Ground-state bootstrap of a soft mode with three components

On the whole of ℝ³, with ħ = 1, H = ½(p_x² + p_y² + p_z²) + V and
  V = (x² + y² + z²) + 0.25(x² + y² + z²)² + 2(x²y² + x²z² + y²z²) − (xy + yz + xz) − 0.25x².
Bound the ground energy E₀ on both sides.

Bounds, including derived ones, are rounded outwards (lower ones down, upper ones up). Widths and growth factors come from the printed numbers, and keep two significant digits.

Expanded, V = 0.25x⁴ + 2.5x²y² + 2.5x²z² + 0.25y⁴ + 2.5y²z² + 0.25z⁴ + 0.75x² − xy − xz + y² − yz + z². The ground state is invariant under (x, y, z) → (−x, −y, −z) and (y, z) → (z, y). The partial derivatives of V are
  V_x = x³ + 5xy² + 5xz² + 1.5x − y − z
  V_y = 5x²y + y³ + 5yz² − x + 2y − z
  V_z = 5x²z + 5y²z + z³ − x − y + 2z
Stationarity, ⟨[H, O]⟩ = 0, gives
  O = xp_x: ⟨p_x²⟩ = ⟨x⁴⟩ + 5⟨x²y²⟩ + 5⟨x²z²⟩ + 1.5⟨x²⟩ − ⟨xy⟩ − ⟨xz⟩
  O = yp_y: ⟨p_y²⟩ = 5⟨x²y²⟩ + ⟨y⁴⟩ + 5⟨y²z²⟩ − ⟨xy⟩ + 2⟨y²⟩ − ⟨yz⟩
  O = xp_y − yp_x: 4⟨x³y⟩ − 4⟨xy³⟩ − ⟨x²⟩ + 0.5⟨xy⟩ − ⟨xz⟩ + ⟨y²⟩ + ⟨yz⟩ = 0
  O = xp_z − zp_x: 4⟨x³z⟩ − 4⟨xz³⟩ − ⟨x²⟩ − ⟨xy⟩ + 0.5⟨xz⟩ + ⟨yz⟩ + ⟨z²⟩ = 0
So E₀ = ⟨ε⟩, with ε = 0.75x⁴ + 7.5x²y² + 7.5x²z² + 0.75y⁴ + 7.5y²z² + 0.75z⁴ + 1.5x² − 2xy − 2xz + 2y² − 2yz + 2z².

Every state has ⟨O†O⟩ ≥ 0, and the ground state also has ⟨O†[H, O]⟩ ≥ 0, as O cannot lower its energy. For O = ∂_x + W, with a polynomial W, these are ⟨P⟩ ≥ 0 and ⟨N⟩ ≥ 0, where
  P = xV_x + W² − W_x, N = ½V_xx − 2WV_x + 0.5|∇W|², and likewise in the other variables.

From below:
  O = ∂_x + 1.5x − 0.2y − 0.2z: P₁ = x⁴ + 5x²y² + 5x²z² + 3.75x² − 1.6xy − 1.6xz + 0.04y² + 0.08yz + 0.04z² − 1.5
  O = ∂_y − 0.2x + 1.7y − 0.2z: P₂ = 5x²y² + y⁴ + 5y²z² + 0.04x² − 1.68xy + 0.08xz + 4.89y² − 1.68yz + 0.04z² − 1.7
  O = ∂_z − 0.2x − 0.2y + 1.7z: P₃ = 5x²z² + 5y²z² + z⁴ + 0.04x² + 0.08xy − 1.68xz + 0.04y² − 1.68yz + 4.89z² − 1.7
  ε − 0.5P₁ − 0.5P₂ − 0.5P₃ = 0.25x⁴ + 2.5x²y² + 2.5x²z² + 0.25y⁴ + 2.5y²z² + 0.25z⁴ − 0.415x² − 0.4xy − 0.4xz − 0.485y² − 0.36yz − 0.485z² + 2.45
This equals 2.15 + vᵀGv, where the positive pivots of G's Gaussian elimination show that it is a sum of squares:
  v = (z², yz, y², xz, xy, x², 1), G = [0.25, 0, 0.22, 0, 0.23, 0.19, −0.2425; 0, 2.06, 0, −0.23, −0.23, 0.18, −0.18; 0.22, 0, 0.25, 0.23, 0, 0.19, −0.2425; 0, −0.23, 0.23, 2.12, −0.18, 0, −0.2; 0.23, −0.23, 0, −0.18, 2.12, 0, −0.2; 0.19, 0.18, 0.19, 0, 0, 0.25, −0.2075; −0.2425, −0.18, −0.2425, −0.2, −0.2, −0.2075, 0.3], pivots ≈ 0.25, 2.1, 0.056, 1.2, 0.82, 0.075, 0.022
Hence E₀ ≥ 2.15.

From above:
  O = ∂_x + 2.7x − 0.1y − 0.1z: N₄ = −5.4x⁴ + 0.2x³y + 0.2x³z − 27x²y² − 27x²z² + xy³ + xy²z + xyz² + xz³ − 6.6x² + 5.7xy + 5.7xz + 2.3y² − 0.4yz + 2.3z² + 4.405
  O = ∂_y − 0.1x + 2.8y − 0.1z: N₅ = x³y − 28x²y² + x²yz + 0.2xy³ + xyz² − 5.6y⁴ + 0.2y³z − 28y²z² + yz³ + 2.3x² + 6xy − 0.4xz − 9.7y² + 6yz + 2.3z² + 4.93
  O = ∂_z − 0.1x − 0.1y + 2.8z: N₆ = x³z + x²yz − 28x²z² + xy²z + 0.2xz³ + y³z − 28y²z² + 0.2yz³ − 5.6z⁴ + 2.3x² − 0.4xy + 6xz + 2.3y² + 6yz − 9.7z² + 4.93
  −ε − 0.21N₄ − 0.2N₅ − 0.2N₆ = 0.384x⁴ − 0.242x³y − 0.242x³z + 3.77x²y² − 0.4x²yz + 3.77x²z² − 0.25xy³ − 0.41xy²z − 0.41xyz² − 0.25xz³ + 0.37y⁴ − 0.24y³z + 3.7y²z² − 0.24yz³ + 0.37z⁴ − 1.034x² − 0.317xy − 0.317xz − 1.003y² − 0.316yz − 1.003z² − 2.89705
This equals −3.7 + vᵀGv:
  v = (z², yz, y², xz, xy, x², 1), G = [0.37, −0.12, 0.34, −0.125, 0.15, 0.35, −0.5015; −0.12, 3.02, −0.12, −0.355, −0.4, 0.15, −0.158; 0.34, −0.12, 0.37, 0.195, −0.125, 0.35, −0.5015; −0.125, −0.355, 0.195, 3.07, −0.35, −0.121, −0.1585; 0.15, −0.4, −0.125, −0.35, 3.07, −0.121, −0.1585; 0.35, 0.15, 0.35, −0.121, −0.121, 0.384, −0.517; −0.5015, −0.158, −0.5015, −0.1585, −0.1585, −0.517, 0.80295], pivots ≈ 0.37, 3.0, 0.058, 1.3, 0.89, 0.0030, 0.022
Hence E₀ ≤ 3.7.

Give weight 1 to x, y and z and weight 2 to each momentum. Both conditions, for all O up to a total weight, and stationarity, for products of two such O, form a semidefinite program in the moments. Its least and greatest ⟨H⟩ bound E₀, and its duals are checked exactly. The width between the bounds is relative to the zero-point energy, E₀ − min V ≈ 2.73.

constraints | free moments | lower | upper | width | seconds
⟨V⟩ with position moments only | 13 | −0.0024 | none | — | 0.03
weight 2, without ⟨O†[H, O]⟩ ≥ 0 | 12 | 2.20 | none | — | 0.04
weight 2 (13 operators) | 12 | 2.20 | 3.66 | 0.53 | 0.07
weight 3 (32 operators) | 32 | 2.7193 | 2.764 | 0.016 | 0.2
weight 4 (71 operators) | 65 | 2.722605 | 2.72316 | 2.0×10⁻⁴ | 1
weight 5 (140 operators) | 129 | 2.72262961 | 2.72263071 | 4.0×10⁻⁷ | 7
weight 6 (259 operators) | 225 | 2.72262972 | 2.72262974 | 7.3×10⁻⁹ | 72

Trial states give E₀ ≤ 2.777 (Hartree product) and E₀ ≤ 2.72262973 (24 oscillator states a variable). The bootstrap's upper bound passes the first at weight 3.

With constraints left out at weight 4, each bound's distance from the opposite end of the best interval, [2.72262972, 2.72262973], grows by the factor in brackets:

restriction | lower | upper
momenta appear in no product | 2.7140 (×350) | 3.39 (×1300)
no product of two momenta | 2.72237 (×11) | 2.72320 (×1.1)
no O above weight 2 mixes variables | 2.36 (×15000) | 3.42 (×1300)
no O above weight 2 mixes three variables | 2.722594 (×1.4) | 2.7245 (×3.5)
no O of weight 4 acts on x | 2.72178 (×34) | 2.749 (×50)

The same constraints bound other means. The further columns are uncertified.

mean of | certified at weight 4 | a loose optimum at weight 2, without ⟨O†[H, O]⟩ ≥ 0 | Hartree product state
x² | [0.24819, 0.24864] | 0.3429 | 0.24
y² | [0.23374, 0.23406] | 0.31 | 0.22
xy | [0.02505, 0.02537] | 0.055 | 0 within 10⁻⁴
yz | [0.02343, 0.02376] | 0.050 | 0 within 10⁻⁴
x⁴ | [0.18167, 0.18222] | 0.3213 | 0.17
p_x² | [1.03932, 1.03984] | 0.77 | 1.05

The loose optimum has ⟨x⁴⟩/⟨x²⟩² = 2.73, while the true ratio is in [2.938, 2.959]. The covariance of x and y is in [0.02505, 0.02537], so they are correlated. The harmonic approximation min V + ½Σω, with min V ≈ −0.0024 and ω ≈ 0.61, 1.65, 1.75, gives 2.0026, which is provably too low.